Barta's rule for the spin-1/2 XXZ model on a triangular prism

The bonds ⟨ij⟩ are 1–2, 1–3, 1–4, 2–3, 2–5, 3–6, 4–5, 4–6, 5–6. H = Σ J [SᵢˣSⱼˣ + SᵢʸSⱼʸ + Δ SᵢᶻSⱼᶻ], in the sector whose total Sᶻ is N below its maximum. Does Barta's rule, that E₀ ≥ min Hψ/ψ for positive ψ, apply to the lowest level E₀ of the sector named? Enclose that level.
  (a) N = 3; J = 4; Δ = 1; odd under the site swap (1 4)(2 5)(3 6), odd under the site swap (1 4)(2 6)(3 5) and odd under ↑ ↔ ↓
  (b) N = 3; J = 4; Δ = 4; odd under the site swap (1 4)(2 5)(3 6), odd under the site swap (1 4)(2 6)(3 5) and odd under ↑ ↔ ↓
  (c) N = 3; J = 8 on 1–4, 2–5, 3–6 and 4 elsewhere; Δ = −1/2; odd under the site swap (1 4)(2 5)(3 6), odd under the site swap (1 4)(2 6)(3 5) and odd under ↑ ↔ ↓

Bounds are rounded outwards (lower ones down, upper ones up). Percentages come from the rounded numbers as printed.

(a) The amplitudes (with their weights) are ψ₁ on ↓↓↓↑↑↑ (2), ψ₂ on ↓↓↑↓↑↑ (8), ψ₃ on ↓↓↑↑↓↑ (4), ψ₄ on ↓↓↑↑↑↓ (4), ψ₅ on ↓↑↑↑↓↓ (2). The weight w counts the configurations that share an amplitude, up to a sign. H is symmetric for the squared norm Σ wψ², and ⟨H⟩ = Σ wψ(Hψ)/Σ wψ². Now
  (Hψ)₁ = 3ψ₁ + 4ψ₄ − 2ψ₅
  (Hψ)₂ = −ψ₂ + 2ψ₃ + 2ψ₄ − 2ψ₅
  (Hψ)₃ = 4ψ₂ − 3ψ₃ + 4ψ₄
  (Hψ)₄ = 2ψ₁ + 4ψ₂ + 4ψ₃ − 7ψ₄ + 2ψ₅
  (Hψ)₅ = −2ψ₁ − 8ψ₂ + 4ψ₄ − 5ψ₅
The rule needs every off-diagonal element of H to be negative or zero. Around ψ₄ → ψ₂ → ψ₃ → ψ₄ the elements are 4, 2, 4. An odd number are positive, and changing the signs of amplitudes keeps the elements' product. So they cannot all be made negative, and the rule does not apply.

For an upper bound, ψ = (−4, −3, −3, 10, −10) has Hψ = (48, 37, 37, −122, 122) and ⟨H⟩ = (−384 − 888 − 444 − 4880 − 2440)/(32 + 72 + 36 + 400 + 200) = −2259/185 ≤ −12.2108. Yet (1, 1, 1, 3, 1) goes to (13, 5, 13, −9, −3), from which the rule would give the false E₀ ≥ −3.

Making every off-diagonal element negative can only lower E₀, as replacing ψ by |ψ| shows, and then the rule holds. That matrix maps (4, 5, 6, 11, 11) to (−54, −61, −82, −151, −147), so E₀ ≥ −151/11 ≥ −13.7273. Completing squares keeps the signs:
  ⟨ψ|H + 13|ψ⟩ = (8/5)(2ψ₂ + 5ψ₃ + 2ψ₄)² + (1/2)(8ψ₁ + 2ψ₄ − ψ₅)² + (3/130)(16ψ₂ + 26ψ₄ + 15ψ₅)² + (2/871)(−140ψ₂ + 67ψ₅)² + (2592/67)ψ₂² ≥ 0,
so E₀ ≥ −13.

Hence −13 ≤ E₀ ≤ −12.2108, a gap of 11% of the trial energy's depth below the best unsymmetrized configuration (at −5). Numerically (uncertified) E₀ ≈ −12.2111, so the lower bound has over 99% of the slack.

(b) Now
  (Hψ)₁ = 12ψ₁ + 4ψ₄ − 2ψ₅
  (Hψ)₂ = −4ψ₂ + 2ψ₃ + 2ψ₄ − 2ψ₅
  (Hψ)₃ = 4ψ₂ − 6ψ₃ + 4ψ₄
  (Hψ)₄ = 2ψ₁ + 4ψ₂ + 4ψ₃ − 22ψ₄ + 2ψ₅
  (Hψ)₅ = −2ψ₁ − 8ψ₂ + 4ψ₄ − 20ψ₅
Around ψ₄ → ψ₂ → ψ₃ → ψ₄ the elements are 4, 2, 4, so again the rule does not apply.

For an upper bound, ψ = (−1, −1, −1, 6, −6) has Hψ = (24, 26, 26, −154, 154) and ⟨H⟩ = (−48 − 208 − 104 − 3696 − 1848)/(2 + 8 + 4 + 144 + 72) = −2952/115 ≤ −25.6695. Yet (1, 1, 1, 3, 1) goes to (22, 2, 10, −54, −18), from which the rule would give the false E₀ ≥ −18.

With its off-diagonal elements made negative, H maps (2, 3, 3, 12, 12) to (−48, −66, −78, −316, −316), so E₀ ≥ −79/3 ≥ −26.3334. Better,
  ⟨ψ|H + 26|ψ⟩ = (16/5)(ψ₂ + 5ψ₃ + ψ₄)² + (4/19)(19ψ₁ + 2ψ₄ − ψ₅)² + (8/133)(−19ψ₂ + 10ψ₄ + 14ψ₅)² + (16/455)(53ψ₂ + 13ψ₄)² + (680/13)ψ₂² ≥ 0,
so E₀ ≥ −26.

Hence −26 ≤ E₀ ≤ −25.6695, a gap of 5.8% of the trial energy's depth below the best unsymmetrized configuration (at −20). Numerically E₀ ≈ −25.6704, so the lower bound has over 99% of the slack.

(c) Now
  (Hψ)₁ = 8ψ₄ − 4ψ₅
  (Hψ)₂ = −2ψ₂ + 2ψ₃ + 2ψ₄ − 2ψ₅
  (Hψ)₃ = 4ψ₂ − 4ψ₃ + 4ψ₄
  (Hψ)₄ = 4ψ₁ + 4ψ₂ + 4ψ₃ + 4ψ₅
  (Hψ)₅ = −4ψ₁ − 8ψ₂ + 8ψ₄ + 4ψ₅
Around ψ₄ → ψ₂ → ψ₃ → ψ₄ the elements are 4, 2, 4, so again the rule does not apply.

For an upper bound, ψ = (9, 3, 3, −8, 8) has Hψ = (−96, −32, −32, 92, −92) and ⟨H⟩ = (−1728 − 768 − 384 − 2944 − 1472)/(162 + 72 + 36 + 256 + 128) = −1216/109 ≤ −11.1559. Yet (1, 1, 1, 3, 1) goes to (20, 4, 12, 16, 16), from which the rule would give the false E₀ ≥ 4.

With its off-diagonal elements made negative, H maps (10, 5, 7, 10, 10) to (−120, −64, −88, −128, −120), so E₀ ≥ −64/5 = −12.8. Better,
  ⟨ψ|H + 12|ψ⟩ = 8(ψ₂ + 2ψ₃ + ψ₄)² + (8/3)(3ψ₁ + 2ψ₄ − ψ₅)² + (8/9)(9ψ₂ + ψ₄ − 2ψ₅)² + (1/9)(16ψ₄ + 13ψ₅)² + 7ψ₅² ≥ 0,
so E₀ ≥ −12.

Hence −12 ≤ E₀ ≤ −11.1559, a gap of 7.6% of the trial energy's depth below the best unsymmetrized configuration (at 0). Numerically E₀ ≈ −11.1652, so the lower bound has 99% of the slack.